Onsager's bound with moving nuclei: one of charge 6 and mass 1/2, with seven of charge −1

In the 3D continuum and in atomic units, one particle of mass 1/2 and charge 6 and seven of mass 1 and charge −1 interact by Coulomb forces alone. No exchange symmetry is imposed. Bound E, the bottom of the spectrum at zero total momentum.

Final and intermediate bounds are rounded outwards (lower ones down, upper ones up), with their coefficients rounded in the safe direction. Gaps come from the printed bounds.

1. Equal shares. Drop the repulsions, and let each particle split its kinetic energy equally among its attractive pairs. Each of the 7 pairs is a hydrogen atom, ak² − 6/r ≥ −36/(4a), where k is conjugate to r and a = 1/7 + 1/2 = 9/14. So E ≥ −252/(4·(9/14)) = −98.

2. Tuned shares. Write the momenta as Q for the positive particle and −Q/7 + vⱼ for the negative ones, where Σ vⱼ = 0. Let S′ = Σ vⱼ². The commutators of rᵢⱼ with −vⱼ and Q are 6/7 and 1 times the canonical one. The kinetic energy is S′/2 + 15Q²/14. Since (6/7)·0.709 + 1373/3500 = 1, k = −0.709vⱼ + (1373/3500)Q is conjugate to rᵢⱼ, and Σ k² ≤ 0.50269S′ + 1.0773Q². With a = 0.994, aΣ k² is at most the kinetic energy, term by term, so E ≥ −252/(4·0.994) = −4500/71 ≥ −63.39.

3. Onsager's argument. Split 1/r = w + s with s = δ/(e^(δr) − 1). At wavenumber cδ, w's Fourier transform is proportional to 1/c² − Σ 2n/(n² + c²)², which is positive (Mathieu). So Σ qᵢqⱼw ≥ 0 with i = j included, and w(0) = δ/2. The w terms of all pairs are at least −(36 + 7)δ/4. Of the s terms keep only the attractions, with the last step's a and Hulthén's ak² − 6s ≥ −(6 − aδ)²/(4a):
E ≥ −7(6 − 0.994δ)²/(4·0.994) − 43δ/4 ≥ −63.39 + 41δ/4 − 1.7395δ². At δ = 2.9, E ≥ −48.30.

4. A trial state. Form an atom. In a product of e^(−ζr) about a nucleus, the recoil's cross terms vanish, and the reduced mass is 1/3. Each pair repels by 5ζ/8.
With seven particles attached, the energy 21ζ²/2 − 42ζ + 105ζ/8 is −2541/128 at ζ = 11/8.
So E ≤ −2541/128 ≤ −19.85.

Result: −48.30 ≤ E ≤ −19.85. Relative to the trial state's total binding, 19.85, the gaps are 394% (equal shares), 219% (tuned shares) and 143% (Onsager).

Second case. One particle of mass 1 and charge 6 and seven of mass 1 and charge −1 interact by Coulomb forces alone.

1. Equal shares. Each of the 7 pairs is a hydrogen atom, ak² − 6/r ≥ −36/(4a), where k is conjugate to r and a = 1/14 + 1/2 = 4/7. So E ≥ −252/(4·(4/7)) = −110.25.

2. Tuned shares. The kinetic energy is S′/2 + 4Q²/7. Since (6/7)·0.793 + 1121/3500 = 1, k = −0.793vⱼ + (1121/3500)Q is conjugate to rᵢⱼ, and Σ k² ≤ 0.62885S′ + 0.71809Q². With a = 0.795, aΣ k² is at most the kinetic energy, term by term, so E ≥ −252/(4·0.795) = −4200/53 ≥ −79.25.

3. Onsager's argument. The w terms of all pairs are at least −(36 + 7)δ/4.
E ≥ −7(6 − 0.795δ)²/(4·0.795) − 43δ/4 ≥ −79.25 + 41δ/4 − 1.39125δ². At δ = 3.7, E ≥ −60.38.

4. A trial state. Form an atom. In a product of e^(−ζr) about a nucleus, the recoil's cross terms vanish, and the reduced mass is 1/2. Each pair repels by 5ζ/8.
With seven particles attached, the energy 7ζ² − 42ζ + 105ζ/8 is −7623/256 at ζ = 33/16.
So E ≤ −7623/256 ≤ −29.77.

Result: −60.38 ≤ E ≤ −29.77. Relative to the trial state's total binding, 29.77, the gaps are 270% (equal shares), 166% (tuned shares) and 103% (Onsager).

Third case. One particle of mass 4 and charge 6 and seven of mass 1 and charge −1 interact by Coulomb forces alone.

1. Equal shares. Each of the 7 pairs is a hydrogen atom, ak² − 6/r ≥ −36/(4a), where k is conjugate to r and a = 1/56 + 1/2 = 29/56. So E ≥ −252/(4·(29/56)) = −3528/29 ≥ −121.7.

2. Tuned shares. The kinetic energy is S′/2 + 11Q²/56. Since (6/7)·0.914 + 379/1750 = 1, k = −0.914vⱼ + (379/1750)Q is conjugate to rᵢⱼ, and Σ k² ≤ 0.83540S′ + 0.32833Q². With a = 0.598, aΣ k² is at most the kinetic energy, term by term, so E ≥ −252/(4·0.598) = −31500/299 ≥ −105.4.

3. Onsager's argument. The w terms of all pairs are at least −(36 + 7)δ/4.
E ≥ −7(6 − 0.598δ)²/(4·0.598) − 43δ/4 ≥ −105.4 + 41δ/4 − 1.0465δ². At δ = 4.9, E ≥ −80.4.

4. A trial state. Form an atom. In a product of e^(−ζr) about a nucleus, the recoil's cross terms vanish, and the reduced mass is 0.8. Each pair repels by 5ζ/8.
With seven particles attached, the energy 35ζ²/8 − 42ζ + 105ζ/8 is −47.64375 at ζ = 3.3.
So E ≤ −47.64375 ≤ −47.6.

Result: −80.4 ≤ E ≤ −47.6. Relative to the trial state's total binding, 47.6, the gaps are 156% (equal shares), 121% (tuned shares) and 68.9% (Onsager).

Fourth case. One particle of mass 10 and charge 6 and seven of mass 1 and charge −1 interact by Coulomb forces alone.

1. Equal shares. Each of the 7 pairs is a hydrogen atom, ak² − 6/r ≥ −36/(4a), where k is conjugate to r and a = 1/140 + 1/2 = 71/140. So E ≥ −252/(4·(71/140)) = −8820/71 ≥ −124.3.

2. Tuned shares. The kinetic energy is S′/2 + 17Q²/140. Since (6/7)·0.958 + 313/1750 = 1, k = −0.958vⱼ + (313/1750)Q is conjugate to rᵢⱼ, and Σ k² ≤ 0.91777S′ + 0.22393Q². With a = 0.542, aΣ k² is at most the kinetic energy, term by term, so E ≥ −252/(4·0.542) = −31500/271 ≥ −116.3.

3. Onsager's argument. The w terms of all pairs are at least −(36 + 7)δ/4.
E ≥ −7(6 − 0.542δ)²/(4·0.542) − 43δ/4 ≥ −116.3 + 41δ/4 − 0.9485δ². At δ = 5.4, E ≥ −88.7.

4. A trial state. Form an atom. In a product of e^(−ζr) about a nucleus, the recoil's cross terms vanish, and the reduced mass is 10/11. Each pair repels by 5ζ/8.
With seven particles attached, the energy 3.85ζ² − 42ζ + 105ζ/8 is −3465/64 at ζ = 15/4.
So E ≤ −3465/64 ≤ −54.1.

Result: −88.7 ≤ E ≤ −54.1. Relative to the trial state's total binding, 54.1, the gaps are 130% (equal shares), 115% (tuned shares) and 64.0% (Onsager).